A one-dimensional mixture of two Bose gases and two Fermi gases with contact repulsion

Spinless particles fill an infinite line, with ħ = 1, total density 1 and pair potentials λc δ(x − x′). We bound the ground-state energy per particle, E, at λ = 0.02, 0.1, 1 and 5.

Species | Density | Mass | c with A | c with B | c with C | c with D
A (boson) | 0.3 | 1 | 4 | 3 | 2 | 2
B (boson) | 0.2 | 1 | 3 | 4 | 3 | 5
C (fermion) | 0.1 | 2 | 2 | 3 | – | 7
D (fermion) | 0.4 | 2 | 2 | 5 | 7 | –

Bounds on E and e(γ) are rounded outwards (lower ones down, upper ones up). Gaps come from the printed numbers.

A Lieb–Liniger gas of density n, inverse mass μ and coupling g has the energy density μn³e(γ)/2, with γ = g/(μn). Here e rises from γ at weak coupling to π²/3, and is enclosed from its integral equation, at the unrounded γ. The lowest state of any symmetry is bosonic, so this is a lower bound for any set of species that share μ and g. Split H into such pieces, where the μ's of those that hold a species add to at most its 1/mass, and the g's of those that hold a pair to at most its λc. The pieces' energies add to a lower bound. Like fermions never meet, so their coupling counts as ∞.

λ | Piece | n | μ | g | γ | e(γ) ≥ | Energy
0.02 | ABCD | 1 | 0.03 | 0.04 | 1.33 | 0.7923 | 0.01188
0.02 | BCD | 0.7 | 0.0087 | 0.02 | 3.28 | 1.423 | 0.00212
0.02 | AB | 0.5 | 0.61 | 0.02 | 0.0656 | 0.05872 | 0.00224
0.02 | CD | 0.5 | 0.014 | 0.08 | 11.4 | 2.402 | 0.00210
0.02 | A | 0.3 | 0.36 | 0.02 | 0.185 | 0.1535 | 0.00075
0.02 | C | 0.1 | 0.4473 | ∞ | ∞ | 3.289 | 0.00074
0.02 | D | 0.4 | 0.4473 | ∞ | ∞ | 3.289 | 0.04708
So E ≥ 0.0669. Unused coupling: BD 0.04.
0.1 | ABCD | 1 | 0.15 | 0.2 | 1.33 | 0.7923 | 0.0594
0.1 | BCD | 0.7 | 0.044 | 0.1 | 3.25 | 1.414 | 0.0107
0.1 | AB | 0.5 | 0.55 | 0.1 | 0.364 | 0.2790 | 0.0096
0.1 | CD | 0.5 | 0.071 | 0.4 | 11.3 | 2.393 | 0.0106
0.1 | A | 0.3 | 0.3 | 0.1 | 1.11 | 0.6923 | 0.0028
0.1 | C | 0.1 | 0.235 | ∞ | ∞ | 3.289 | 0.0004
0.1 | D | 0.4 | 0.235 | ∞ | ∞ | 3.289 | 0.0247
So E ≥ 0.118. Unused coupling: BD 0.2.
1 | ABCD | 1 | 0.43 | 2 | 4.65 | 1.709 | 0.3674
1 | BCD | 0.7 | 0.0666 | 1 | 21.5 | 2.757 | 0.0315
1 | AB | 0.5 | 0.5 | 1 | 4.00 | 1.584 | 0.0495
1 | A | 0.3 | 0.07 | 1 | 47.6 | 3.030 | 0.0029
1 | C | 0.1 | 0.0034 | ∞ | ∞ | 3.289 | 6×10⁻⁶
1 | D | 0.4 | 0.0034 | ∞ | ∞ | 3.289 | 0.0004
So E ≥ 0.451. Unused coupling: BD 2, CD 4.
5 | ABCD | 1 | 0.5 | 10 | 20.0 | 2.724 | 0.6810
5 | AB | 0.5 | 0.5 | 5 | 20.0 | 2.724 | 0.0851
So E ≥ 0.766. Unused coupling: AA 5, BB 5, BC 5, BD 15, CD 25.

From above, a group of species shares one Lieb–Liniger wavefunction, with μ averaged over its particles and g over its pairs. Groups that overlap are independent, and add the mean field λc n n′ for each two of their species. Separate domains divide the line; n is then the density inside one, and its energy is weighted by its share.

λ | Group | Domain (share) | n | μ | g | γ | e(γ) ≤ | Energy
0.02 | AB | 1 (1) | 0.5 | 1 | 0.0704 | 0.141 | 0.1197 | 0.00748
0.02 | C | 1 (1) | 0.1 | 0.5 | ∞ | ∞ | 3.290 | 0.00082
0.02 | D | 1 (1) | 0.4 | 0.5 | ∞ | ∞ | 3.290 | 0.05264
Mean field adds 0.02080, so E ≤ 0.0818.
0.1 | AB | 1 (1) | 0.5 | 1 | 0.352 | 0.704 | 0.4850 | 0.0303
0.1 | C | 1 (1) | 0.1 | 0.5 | ∞ | ∞ | 3.290 | 0.0008
0.1 | D | 1 (1) | 0.4 | 0.5 | ∞ | ∞ | 3.290 | 0.0526
Mean field adds 0.1040, so E ≤ 0.188.
1 | A | 1 (0.79) | 30/79 | 1 | 4 | 10.5 | 2.348 | 0.0508
1 | CD | 1 (0.79) | 50/79 | 0.5 | ∞ | ∞ | 3.290 | 0.1647
1 | B | 2 (0.21) | 20/21 | 1 | 4 | 4.20 | 1.625 | 0.1474
Mean field adds 0.3797, so E ≤ 0.743.
5 | AB | 1 (0.53) | 50/53 | 1 | 17.6 | 18.7 | 2.690 | 0.5985
5 | CD | 2 (0.47) | 50/47 | 0.5 | ∞ | ∞ | 3.290 | 0.4654
So E ≤ 1.064.

Method | λ = 0.02 | λ = 0.1 | λ = 1 | λ = 5
E ≥, pieces of one species (0.03 s per λ) | 0.0575 | 0.068 | 0.098 | 0.107
E ≥, pieces of up to two species (0.09 s) | 0.0627 | 0.095 | 0.258 | 0.360
E ≥, pieces of up to three species (0.1 s) | 0.0656 | 0.111 | 0.391 | 0.647
E ≥, pieces of up to four species (0.2 s) | 0.0669 | 0.118 | 0.451 | 0.766
E ≤, all independent | 0.0820 | 0.191 | 1.319 | 6.208
E ≤, one group | 1.2338 | 1.234 | 1.234 | 1.234
E ≤, all apart | 0.2042 | 0.344 | 0.801 | 1.079
E ≤, best grouping | 0.0818 | 0.188 | 0.743 | 1.064
best gap/upper bound | 18% | 37% | 39% | 28%